One electron on the bare nuclei of pyrazole

The 9 nuclei of C₃H₄N₂ are fixed by this idealized Z-matrix, in bohr and degrees:
C1
C2 C1 2.65
N3 C2 2.5 C1 112
N4 N3 2.55 C2 104 C1 0
C5 N4 2.6 N3 113 C2 0
H6 C1 2.05 C2 128 N3 180
H7 C2 2.05 C1 129 C5 180
H8 N4 1.9 N3 118 C2 180
H9 C5 2.05 C1 132 C2 180
One nonrelativistic electron in ℝ³ has H = −½Δ − Σ Zᵢ/rᵢ in atomic units. We enclose the deepest levels of this ion, C₃H₄N₂³⁵⁺.

Bounds are rounded outwards (lower ones down, upper ones up). Percentages come from the printed numbers.

Near a nucleus Z, the other 8 attract by Φ + U₁ + U₂ + …, where the multipole Uₗ has the angular mean square (Mₗrˡ)²/(2l+1), so M₁ is the field. Its 1s level should be near e = −Z²/2 − Φ. Distances are shown rounded, but all sums use them unrounded.
C1: Φ = 6/2.65 + 7/4.27 + 7/4.11 + 6/2.58 + 1/2.05 + 1/4.25 + 1/5.97 + 1/4.23 ≈ 9.063, so e ≈ −27.063. The fields, 0.90 from C5, 0.85 from C2, 0.41 from N4, 0.38 from N3 and 4 more, combine to M₁ = 1.64; M₂ = 0.509 and M₃ = 0.234.
C2: Φ = 6/2.65 + 7/2.5 + 7/3.98 + 6/4.17 + 1/4.23 + 1/2.05 + 1/5.76 + 1/6.20 ≈ 9.321, so e ≈ −27.321. The fields, 1.1 from N3, 0.85 from C1, 0.44 from N4, 0.34 from C5 and 4 more, combine to M₁ = 1.69; M₂ = 0.559 and M₃ = 0.277.
N3: Φ = 6/4.27 + 6/2.5 + 7/2.55 + 6/4.29 + 1/6.24 + 1/3.93 + 1/3.83 + 1/6.22 ≈ 8.784, so e ≈ −33.284. The fields, 1.1 from N4, 0.96 from C2, 0.33 from C1, 0.33 from C5 and 4 more, combine to M₁ = 1.95; M₂ = 0.509 and M₃ = 0.260.
N4: Φ = 6/4.11 + 6/3.98 + 7/2.55 + 6/2.6 + 1/6.10 + 1/5.93 + 1/1.9 + 1/4.09 ≈ 9.124, so e ≈ −33.624. The fields, 1.1 from N3, 0.89 from C5, 0.38 from C2, 0.36 from C1 and 4 more, combine to M₁ = 1.57; M₂ = 0.559 and M₃ = 0.284.
C5: Φ = 6/2.58 + 6/4.17 + 7/4.29 + 7/2.6 + 1/4.13 + 1/6.18 + 1/4.07 + 1/2.05 ≈ 9.227, so e ≈ −27.227. The fields, 1.0 from N4, 0.90 from C1, 0.38 from N3, 0.34 from C2 and 4 more, combine to M₁ = 1.70; M₂ = 0.537 and M₃ = 0.259.

Cutting space into disjoint balls and their exterior, with Neumann conditions, lowers every level. For a nucleus alone in a ball of radius d, the slopes of hydrogen's regular s and p solutions at Zd give floors, in units of Z²: N (d = 0.8) has its first two levels above −0.503×49 and −0.181×49; C (d = 0.9) has its first two levels above −0.504×36 and −0.183×36; H (d = 0.6) has no level under −2.557. In N4's ball the others attract by at most Σ Z/(distance − 0.8) ≈ 6/3.31 + 6/3.18 + 7/1.75 + 6/1.8 + 1/5.30 + 1/5.13 + 1/1.1 + 1/3.29, which rounds up to 12.7. The exterior's potential is harmonic, so it is lowest on some ball's surface. For each ball, here are that attraction, the floors under its first two levels, and the floor under the potential on its surface.
ball | others | first | second | surface
C1 | 13.0 | −31.2 | −19.6 | −19.7
C2 | 13.5 | −31.7 | −20.1 | −20.2
N3 | 12.0 | −36.7 | −20.9 | −20.8
N4 | 12.7 | −37.4 | −21.6 | −21.5
C5 | 13.3 | −31.5 | −19.9 | −20.0
H8 (the worst H) | 12.1 | −14.7 | – | −13.8
So at most 5 levels lie under ρ = −21.6, set by N4's second level, and the ground energy is at least −37.4, against −648 for the united atom.

With that count, Temple's lower bound lies about σ²/(−21.6 − e) under the energy of a trial function with variance σ². A plain 1s has σ² ≈ M₁²/Z² + 9M₂²/2Z⁴ + 45M₃²/Z⁶. The factor 1 + Σ Uₗ(1/(lZ²) + r/((l+1)Z)), over l ≤ L, cancels those multipoles and gains about 9M₁²/4Z⁴ + 15M₂²/2Z⁶ + 525M₃²/8Z⁸.
C1: σ² ≈ 1.64²/36 + 0.509²/288 + 0.234²/1037 ≈ 0.076, and with every remainder bounded it is at most 0.076, costing 0.076/5.46 = 0.014. Polarizing gains 0.0047 + 4.2×10⁻⁵ + 2.1×10⁻⁶, and leaves σ² ≤ 0.0015, 0.00026, 0.00020 for L = 1, 2, 3.
C2: σ² ≈ 1.69²/36 + 0.559²/288 + 0.277²/1037 ≈ 0.080, and with every remainder bounded it is at most 0.081, costing 0.081/5.72 = 0.014. Polarizing gains 0.0050 + 5.0×10⁻⁵ + 3.0×10⁻⁶, and leaves σ² ≤ 0.0018, 0.00033, 0.00023 for L = 1, 2, 3.
N3: σ² ≈ 1.95²/49 + 0.509²/534 + 0.260²/2614 ≈ 0.078, and with every remainder bounded it is at most 0.079, costing 0.079/11.7 = 0.0068. Polarizing gains 0.0036 + 1.7×10⁻⁵ + 7.7×10⁻⁷, and leaves σ² ≤ 0.00073, 0.00014, 0.00010 for L = 1, 2, 3.
N4: σ² ≈ 1.57²/49 + 0.559²/534 + 0.284²/2614 ≈ 0.051, and with every remainder bounded it is at most 0.051, costing 0.051/12.0 = 0.0043. Polarizing gains 0.0023 + 2.0×10⁻⁵ + 9.2×10⁻⁷, and leaves σ² ≤ 0.00078, 8.3×10⁻⁵, 4.6×10⁻⁵ for L = 1, 2, 3.
C5: σ² ≈ 1.70²/36 + 0.537²/288 + 0.259²/1037 ≈ 0.081, and with every remainder bounded it is at most 0.082, costing 0.082/5.63 = 0.015. Polarizing gains 0.0050 + 4.6×10⁻⁵ + 2.6×10⁻⁶, and leaves σ² ≤ 0.0017, 0.00031, 0.00023 for L = 1, 2, 3.

Lehmann's method treats the 5 functions together: if (H−λ)(H−ρ) is negative on the span of m of them, m levels lie between λ and ρ. Terms between sites are bounded by Cauchy–Schwarz. This and Ritz's upper bounds take 0.6 s of interval arithmetic. The table has each level's enclosure without polarization, its widths before rounding as L grows, and the best enclosure.
level | near | L=0 | widths at L=1, 2, 3 | best | width/Φ
1 | N4 | [−33.6280, −33.6236] | 6×10⁻⁵, 7×10⁻⁶, 3×10⁻⁶ | [−33.626028, −33.626024] | 4×10⁻⁵%
2 | N3 | [−33.2907, −33.2838] | 6×10⁻⁵, 1×10⁻⁵, 8×10⁻⁶ | [−33.287490, −33.287482] | 9×10⁻⁵%
3 | C2 | [−27.335, −27.320] | 0.0003, 6×10⁻⁵, 4×10⁻⁵ | [−27.32569, −27.32563] | 0.0006%
4 | C5 | [−27.242, −27.227] | 0.0003, 6×10⁻⁵, 5×10⁻⁵ | [−27.23237, −27.23231] | 0.0007%
5 | C1 | [−27.077, −27.062] | 0.0003, 6×10⁻⁵, 5×10⁻⁵ | [−27.06740, −27.06735] | 0.0006%

The N levels spread over at least 0.338, from N4 up to N3. The C levels spread over at least 0.258, from C2 up to C1. To more digits C5's e is in [−27.2272526, −27.2272525], so level 4 lies between 0.00505 and 0.00512 below it. The balls' −37.4 was 11% too low.